Eight spin-½ electrons on Haldane's sphere at 2l = 12 with Coulomb repulsion, total spin 2

N = 8 spin-½ electrons share the 13 orbitals of one Landau level on a sphere, a finite shell with l = 6. That is the value 2l = 2 N − 4 of the Haldane–Rezayi ν = 1/2 state. With n_m the number of pairs of angular momentum 2l − m (spin triplets for odd m, singlets otherwise), and Haldane's pseudopotentials V_m as coefficients,
H = 0.9542 n₀ + 0.4868 n₁ + 0.3729 n₂ + 0.3176 n₃ + 0.2844 n₄ + 0.2622 n₅ + 0.2465 n₆ + 0.2351 n₇ + 0.2267 n₈ + 0.2206 n₉ + 0.2163 n₁₀ + 0.2136 n₁₁ + 0.2123 n₁₂.
These are the rounded values for 1/r (in units of e²/εℓ) in the n = 0 Landau level, with r the chord in magnetic lengths ℓ and radius √6. There is no neutralizing background. Bound the lowest energy E with total spin S = 2.

Bounds are rounded outwards (lower ones down, upper ones up), and the certificate's constant down. Gaps come from the printed numbers.

The 13 numbers n_m ≥ 0 sum to 28, of which S(S + 1)/2 + 3N(N − 2)/8 = 21 are triplets. Spread evenly over the pair states they give 10.295, the mean energy of all 111,540 states with S = S_z = 2. The best S = 2 vector in 6,030 occupation states (0.6 s) gives E ≤ 8.777. Gaps to the upper bound are given as shares of the 1.518 gained below that mean.

Minimizing ⟨H⟩ over mean n_m, under conditions that every state obeys, bounds E from below. The rank-k density multipole has the square G_k = 8 + 2 Σ R_k(m) n_m ≥ 0, where the 6j symbol in R_k(m) = 13(−1)^m{6 6 12−m; 6 6 k} makes it a polynomial in x = (12 − m)(13 − m)/84 − 1: R₁ = x, R₂ = (84 x² + x − 28)/55. The spin density gives G′_k = 24 + 2 (Σ_triplet − 3 Σ_singlet) R_k n_m ≥ 0.
With G₁ alone, the minimum 8.044 has n₃ = 168/17, n₄ = 7 and n₅ = 189/17, where R₁ ≈ 0.071, −0.143, −0.333 and G₁ = 0.
With G₁ and G₂ alone, the minimum 8.414 has n₂ = 119/33, n₃ ≈ 17.92, n₁₁ = 203/66 and n₁₂ = 112/33, where R₂ ≈ −0.357, −0.500, 0.929, 1.000 and G₁ = G₂ = 0.
With G₁, …, G₃ alone, the minimum 8.577 has n₁ ≈ 1.25, n₂ = 7, n₃ ≈ 9.41, n₇ ≈ 6.10 and n₉ ≈ 4.24, where R₃ ≈ −0.393, −0.429, −0.143, 0.325, −0.269 and G₁ = G₂ = G₃ = 0.
Each row gives the bound, and the multipole that its minimum violates most (relative to its constant term), both from unrounded n_m.
conditions | E ≥ | gap | worst multipole | time
G_k, k ≤ 1 | 8.044 | 48% | G₂ = −16 | <1 ms
G_k, k ≤ 2 | 8.414 | 24% | G₇ = −13 | 1 ms
G_k, k ≤ 3 | 8.577 | 13% | G′₁ = −1.3 | 2 ms
all G_k, G′_k | 8.578 | 13% | all ≥ 0 | 10 ms
Onsager's choice, subtracting the potential's own multipole expansion, gives 7.794 (gap 65%).

A rounded certificate for the full linear program subtracts
0.1183 G₁ + 0.0587 G₂ + 0.0173 G₃ + 0.0009 G′₁ + 0.0061 (triplets − 21)
from H, leaving the constant −1.44790 and pair energies ≥ 0.35802. So E ≥ 28·0.35802 − 1.44790 ≥ 8.576. The best trial state's excess of 0.201 over that sits, by unrounded values, in G₃ (36%), G₂ (32%), G′₁ (11%), n₅ (9%) and n₄ (7%), with the other 5% in smaller terms. The unrounded certificate, which isn't printed, proves the stronger 8.578.

For cubic O, O†O + OO† has no three-body part, so it constrains the n_m too. Its positivity for O = a†a†a† (T1: 30 blocks up to 4×4, 40 ms) leaves the bound as it is. Adding O = a†a†a (T2: 36 blocks up to 13×13, 0.1 s) gives 8.682 (gap 6.3%). In all, 8.682 ≤ E ≤ 8.777, with the lower bound from the run with T2, whose own certificate isn't printed.

The mean n_m for m ≤ 9 at each optimum, and the structure factor from all the unrounded n_m (uncertified):
m | x | spread evenly | linear program | + T1, T2 | best trial
0 | 0.86 | 1.92 | 0 | 0.00 | 0.01
1 | 0.57 | 6.19 | 1.30 | 3.12 | 4.47
2 | 0.31 | 1.62 | 6.84 | 4.49 | 3.04
3 | 0.07 | 5.12 | 9.56 | 7.39 | 6.04
4 | −0.14 | 1.31 | 0 | 1.14 | 1.57
5 | −0.33 | 4.04 | 0 | 3.47 | 4.56
6 | −0.50 | 1.00 | 0 | 0.33 | 1.01
7 | −0.64 | 2.96 | 5.95 | 3.56 | 3.05
8 | −0.76 | 0.69 | 0.16 | 0.58 | 0.78
9 | −0.86 | 1.88 | 4.20 | 2.60 | 2.02
G_k/8 for k = 1, …, 12, linear program: 0, 0, 0, 0.89, 2.75, 1.00, 0.38, 0.55, 0.96, 0.87, 0.04, 0.46.
+ T1, T2: 0.00, 0.06, 0.26, 1.09, 1.48, 0.92, 0.71, 0.65, 0.69, 0.65, 0.54, 0.58.
Best trial: 0.00, 0.14, 0.52, 0.91, 0.93, 0.85, 0.78, 0.69, 0.64, 0.65, 0.67, 0.69.

The same conditions, spin by spin:
S | E ≥ | E ≤
0 | 8.669 | 8.776
1 | 8.673 | 8.764
2 | 8.682 | 8.777
3 | 8.698 | 8.789
4 | 8.744 | 8.791
No spin is excluded for the ground state. A Zeeman term −B S_z forces S = 4 when B > 0.093.